A conformal image of the disc, of degree 9

The region is the image of |z| < 1 under f = z + z²/16 + z³/12 + z⁶/48 + z⁷/56 + z⁹/36. Bound the lowest eigenvalue λ of the continuum −∇² with a hard wall.

Bounds are rounded outwards (lower ones down, upper ones up). Gaps and percentages come from the printed bounds.

Here f′ = 1 + z/8 + z²/4 + z⁵/8 + z⁶/8 + z⁸/4, and 1/8 + 1/4 + 1/8 + 1/8 + 1/4 ≤ 1, so Re f′ > 0 and f is one-to-one. Pulled back to the disc, with z = r exp(iθ), the problem is −∇²ψ = λ|f′|²ψ. The area is π(1 + 1/128 + 1/48 + 1/384 + 1/448 + 1/144) ≤ 1.04043π, so with j = 2.4048255…, Faber–Krahn gives λ ≥ j²/1.04043 ≥ 5.558. The trial state 1 − r² gives λ ≤ 1/(1/6 + 1/1536 + 1/960 + 1/21504 + 1/32256 + 1/15840) ≤ 5.935. The torsion function solves −∇²w₁ = |f′|² term by term:

source | term of w₁ | ∫source×w₁/π
1 | (1 − r²)/4 | 0.127289
r²/64 | (1 − r⁴)/1024 | 0.000665
r⁴/16 | (1 − r⁶)/576 | 0.001334
r¹⁰/64 | (1 − r¹²)/9216 | 0.000096
r¹²/64 | (1 − r¹⁴)/12544 | 0.000072
r¹⁶/16 | (1 − r¹⁸)/5184 | 0.000179
r/4 × cos θ | (r − r³)/32 × cos θ | 0.000741
r³/16 × cos θ | (r − r⁵)/384 × cos θ | 0.000094
r¹¹/32 × cos θ | (r − r¹³)/5376 × cos θ | 0.000010
r²/2 × cos 2θ | (r² − r⁴)/24 × cos 2θ | 0.000883
r¹⁴/16 × cos 2θ | (r² − r¹⁶)/4032 × cos 2θ | 0.000015
r⁷/16 × cos 3θ | (r³ − r⁹)/1152 × cos 3θ | 0.000002
r¹³/16 × cos 3θ | (r³ − r¹⁵)/3456 × cos 3θ | 0.000001
r⁶/32 × cos 4θ | (r⁴ − r⁸)/1536 × cos 4θ | 0.000001
r⁸/16 × cos 4θ | (r⁴ − r¹⁰)/1344 × cos 4θ | 0.000002
r⁵/4 × cos 5θ | (r⁵ − r⁷)/96 × cos 5θ | 0.000034
r⁷/32 × cos 5θ | (r⁵ − r⁹)/1792 × cos 5θ | 0.000003
r⁶/4 × cos 6θ | (r⁶ − r⁸)/112 × cos 6θ | 0.000026
r¹⁰/8 × cos 6θ | (r⁶ − r¹²)/864 × cos 6θ | 0.000008
r⁹/16 × cos 7θ | (r⁷ − r¹¹)/1152 × cos 7θ | 0.000001
r⁸/2 × cos 8θ | (r⁸ − r¹⁰)/72 × cos 8θ | 0.000039

The last column adds up to m₁ ≤ 0.13150. The disc with the same torsional rigidity πm₁ has a lower level (Kohler-Jobin), so λ ≥ j²/√(8m₁) ≥ 5.6384. Iterate −∇²wₙ₊₁ = |f′|²wₙ exactly, with mₙ = ∫|f′|²wₙ/π and m₀ = area/π. Then wₙ has the energy m₂ₙ₋₁/m₂ₙ, an upper bound, and the variance m₂ₙ₋₂/m₂ₙ − (m₂ₙ₋₁/m₂ₙ)². From below, Payne–Rayner's (∫ψ)² ≥ (4π/λ)∫ψ² gives λ²ⁿ⁺¹ ≥ 4/m₂ₙ, and Temple can use λ₂ ≥ 11.1, twice Faber–Krahn's bound (Krahn–Szegő).

n | m₂ₙ₋₁ | m₂ₙ | variance | Payne–Rayner | Temple | upper | Temple's gap/upper | time so far
1 | 0.13149438 | 0.022266560 | 11.8515 | 5.6424 | 3.623 | 5.9055 | 39% | 6 ms
2 | 0.0038926107 | 0.00068409601 | 0.17 | 5.6674 | 5.658 | 5.6902 | 0.57% | 50 ms
3 | 0.00012034284 | 2.1174224×10⁻⁵ | 0.0063 | 5.6721 | 5.6823 | 5.6835 | 0.021% | 0.2 s

The best mixtures of the first two, three and four iterates put λ in [5.669, 5.685], [5.683122, 5.683183] and [5.683176, 5.683177]. Against the last upper bound, Faber–Krahn is 2.2% too low, and Kohler-Jobin 0.79%.